Six quantum particles joined as a network of 10 bonds: bounds from springs

Six distinguishable particles of mass 1, except that numbers 4 and 5 have mass 4, move in the three-dimensional continuum at zero total momentum. They are bonded along 12, 15, 23, 24, 25, 26, 34, 45, 46, 56, and H = Σpᵢ²/2mᵢ + Σ_bonds v(r), with ħ = 1. Bound the ground-state energy E for v = −1/r and v = r⁶.

Bounds are rounded outwards (lower ones down, upper ones up), and the constants in their formulas in the safe direction. Percentages come from the printed numbers.

If the kinetic energy is at least Σap², with each p conjugate to its bond, then E is at least the sum of the lowest levels e(a) of ap² + v. The naive split divides each particle's 1/2m equally among its bonds. Any springs kr²/2 on the bonds give a split that wastes nothing: if their ground state has ⟨r²⟩ = (3/2)D on a bond, then a = kD²/2 and p = Σₗ⟨rₗ·r⟩pₗ/⟨r²⟩ (optimized Hall–Post). In the tables D, a and e are rounded down in turn, and sums count each bond of a row. For k = 1 the normal modes' z = ω² solve (z − 1)(4z − 9)(z − 3)(4z² − 31z + 44) = 0, and are 1, 1.87, 2.25, 3, 5.88, so Σω = ΣD ≈ 8.02.
bonds | naive a | D | a
12, 23 | 1/4 + 1/10 = 7/20 | 1.0429 | 0.5438
15, 34 | 1/4 + 1/32 = 9/32 | 0.8597 | 0.3695
24, 25 | 1/10 + 1/32 = 21/160 | 0.6543 | 0.2140
26 | 1/10 + 1/6 = 4/15 | 0.9350 | 0.4371
45 | 1/32 + 1/32 = 1/16 | 0.4666 | 0.1088
46, 56 | 1/32 + 1/6 = 19/96 | 0.7543 | 0.2844

For v = −1/r, scaling gives e(a) = −0.25/a. The best springs obey k ∝ 1/D^(3/2), solved by iteration (0.05 s) and rounded.
bond | naive e | e at k = 1 | tuned k | D | a | e
12 (×2) | −0.7143 | −0.4598 | 0.096 | 2.8998 | 0.4036 | −0.6195
15 (×2) | −0.8889 | −0.6766 | 0.13 | 2.3756 | 0.3668 | −0.6816
24 (×2) | −1.9048 | −1.1683 | 0.34 | 1.2445 | 0.2632 | −0.9499
26 | −0.9375 | −0.5720 | 0.17 | 1.9834 | 0.3343 | −0.7479
45 | −4.0000 | −2.2978 | 1 | 0.6080 | 0.1848 | −1.3529
46 (×2) | −1.2632 | −0.8791 | 0.28 | 1.4185 | 0.2816 | −0.8878
Summing over bonds gives E ≥ −14.4799 (naive), −9.2374 (k = 1) and −8.3784 (tuned k). Parabolas α + 1.74 kr²/2 that touch v lie above it, so envelope theory gives Σα + (3/2)Σω ≤ −11.1627 + 5.6405 × √1.74, and E ≤ −3.7223. A Gaussian with variances sD has ⟨H⟩ ≤ 1.4102/s − 6.3324/√s, so E ≤ −7.1087 at s = 0.198. Write it as exp(−ρ²/4s). Any function of this hyperradius ρ sees at most −0.37606∇² − 23.274/ρ in 15 dimensions, the operator that reproduces those terms, so E ≤ −7.3490. A sum of 50 Gaussians reaches −7.8283 (8.5 s).
Thus −8.3784 ≤ E ≤ −7.8283. Relative to the best upper bound, the three splits fall short by 85%, 18% and 7.0%, and the envelope misses by 52%. Tuning the springs closes 61% of the gap left at k = 1.

For v = r⁶, scaling gives e(a) ≥ 4.33859 a^(3/4). The best springs obey k ∝ D², solved by iteration (0.05 s) and rounded.
bond | naive e | e at k = 1 | tuned k | D | a | e
12 (×2) | 1.974 | 2.7474 | 1 | 1.1168 | 0.6236 | 3.0445
15 (×2) | 1.675 | 2.0561 | 0.76 | 0.9692 | 0.3569 | 2.0033
24 (×2) | 0.946 | 1.3650 | 0.52 | 0.8103 | 0.1707 | 1.1521
26 | 1.609 | 2.3322 | 0.9 | 1.0622 | 0.5077 | 2.6094
45 | 0.542 | 0.8219 | 0.34 | 0.6529 | 0.0724 | 0.6055
46 (×2) | 1.287 | 1.6896 | 0.67 | 0.9175 | 0.2820 | 1.6789
Summing over bonds gives E ≥ 13.915 (naive), 18.8703 (k = 1) and 18.9725 (tuned k). Parabolas α + 4.11 kr²/2 that touch v lie below it, so envelope theory gives Σα + (3/2)Σω ≥ −7.058 + 10.435 × √4.11, and E ≥ 14.097. A Gaussian with variances sD has ⟨H⟩ ≤ 2.6090/s + 912.80 s³, so E ≤ 19.801 at s = 0.176. Functions of its hyperradius see at most −0.69574∇² + 0.18841 ρ⁶ in 15 dimensions, so E ≤ 19.522. A sum of 50 Gaussians reaches 19.252 (3.5 s).
Thus 18.9725 ≤ E ≤ 19.252. Relative to the best upper bound, the three splits fall short by 28%, 2.0% and 1.5%, and the envelope misses by 27%. Tuning the springs closes 27% of the gap left at k = 1.